Thermal magnetization of the spin-½ Ising antiferromagnet in a tilted field on the two-leg ladder at T = 8

The infinite two-leg ladder has sites A and B in each cell (x). With a bare letter meaning cell 0, the bonds of type 1 are the translates of A–A(1) and B–B(1); those of type 2 are the translates of A–B. Each site has Pauli matrices X, Y, Z, and H is the sum of ZᵢZⱼ over bonds of type 1, 2 ZᵢZⱼ over bonds of type 2 and −Xᵢ − 2 Zᵢ over sites. Bound ⟨Z₁⟩, where spin 1 is on A, in any equilibrium state at temperature T = 8 that has all of H's symmetries.

Bounds are rounded outwards (lower ones down, upper ones up), unless marked "about". Gaps come from the printed numbers.

In equilibrium no local operator a can lower the free energy, which gives the energy–entropy balance ⟨a†[H,a]⟩/T ≥ ⟨a†a⟩ ln(⟨a†a⟩/⟨aa†⟩). The right side is convex, and so at least its tangent (1 + t)⟨a†a⟩ − c⟨aa†⟩ whenever c ≥ eᵗ.

Number the nearby sites 2 = B, 3 = A(1), 4 = A(−1), 5 = B(1), 6 = B(−1). Then [H, X₁] = 2iY₁Z₃ + 2iY₁Z₄ + 4iY₁Z₂ − 4iY₁ and [H, Z₁] = 2iY₁, and so on. Symmetry, with complex conjugation, reduces the averages needed below to m₁ = ⟨Z₁⟩, m₂ = ⟨X₁⟩, m₃ = ⟨X₁Z₂⟩, m₄ = ⟨Z₁Z₂⟩, m₅ = ⟨Z₁Z₃⟩, m₆ = ⟨X₁Z₃⟩, m₇ = ⟨Z₁Z₂Z₃⟩ and m₈ = ⟨Z₂Z₃⟩. Each inequality is scaled to whole numbers.

For a lower bound:
a = X₂ + iY₂ + Z₂ has ⟨a†a⟩ = 3 − 2m₁ + 2m₂, ⟨aa†⟩ = 3 + 2m₁ − 2m₂ and ⟨a†[H,a]⟩ = −4 + 22m₁ + 4m₃ − 8m₄ − 8m₅ + 4m₆, and with t = 1/4, c = 9/7 gives −11 + 219m₁ − 142m₂ + 14m₃ − 28m₄ − 28m₅ + 14m₆ ≥ 0.
a = X₂ + iY₂ − Z₁X₂ − iZ₁Y₂ has ⟨a†a⟩ = 4 − 8m₁ + 4m₄, ⟨aa†⟩ = 4 − 4m₄ and ⟨a†[H,a]⟩ = −32 + 80m₁ + 8m₂ − 8m₃ − 32m₄ − 16m₅ + 16m₇ − 16m₈, and with t = −1/4, c = 11/14 gives −27 + 112m₁ + 7m₂ − 7m₃ − 71m₄ − 14m₅ + 14m₇ − 14m₈ ≥ 0.
a = X₂ + iY₂ + Z₁X₂ + iZ₁Y₂ has ⟨a†a⟩ = 4 − 4m₄, ⟨aa†⟩ = 4 + 8m₁ + 4m₄ and ⟨a†[H,a]⟩ = 16m₁ + 8m₂ − 16m₅ − 16m₇ + 16m₈, and with t = 1/2, c = 5/3 gives 2 + 46m₁ + 3m₂ + 38m₄ − 6m₅ − 6m₇ + 6m₈ ≥ 0.
Added with weights 1, 11, 21, these make −266 + 2417m₁ − 2m₂ − 63m₃ − 11m₄ − 308m₅ + 14m₆ + 28m₇ − 28m₈ ≥ 0. As no m exceeds 1 in size, m₁ ≥ −188/2417, about −0.078.

For an upper bound:
a = X₂ − iY₂ has ⟨a†a⟩ = 2 + 2m₁, ⟨aa†⟩ = 2 − 2m₁ and ⟨a†[H,a]⟩ = 8 − 8m₁ + 2m₂ − 8m₄ − 8m₅, and with t = 1/2, c = 5/3 gives 16 − 88m₁ + 3m₂ − 12m₄ − 12m₅ ≥ 0.
The positive operator (1 − Z₂)(1 − Z₁) gives 1 − 2m₁ + m₄ ≥ 0.
The positive operator (1 − Z₃)(1 − Z₁) gives 1 − 2m₁ + m₅ ≥ 0.
Added with weights 1, 11, 11, these make 38 − 132m₁ + 3m₂ − m₄ − m₅ ≥ 0. As no m exceeds 1 in size, m₁ ≤ 43/132, about 0.326.

Imposing this for every a on k connected sites, at 12 equally spaced t up to ±1.1, with stationarity and positive density matrices on k + 1 sites, is a semidefinite program. Gaps are relative to a 14-site cluster's uncertified 0.15.
k | shapes of k sites | unknown averages | m₁ ≥ | m₁ ≤ | gap | time
1 | 1 | 10 | −0.086 | 0.291 | 251% | 0.2 s
2 | 2 | 42 | 0.121 | 0.186 | 43% | 0.2 s
3 | 2 | 238 | 0.139 | 0.169 | 20% | 6 s

At k = 3, the range is [−0.987, 0.802] without the balance inequalities, [0.129, 0.244] with only the negative t, [0.112, 0.172] with only the positive t, and [0.138, 0.171] with four t up to ±0.9. Leaving out stationarity gives [0.135, 0.174]. At other temperatures, with the t spaced to suit, it is [0.053, 0.057] at T = 32, [0.093, 0.103] at T = 16, [0.156, 0.241] at T = 4 and [0.104, 0.289] at T = 2.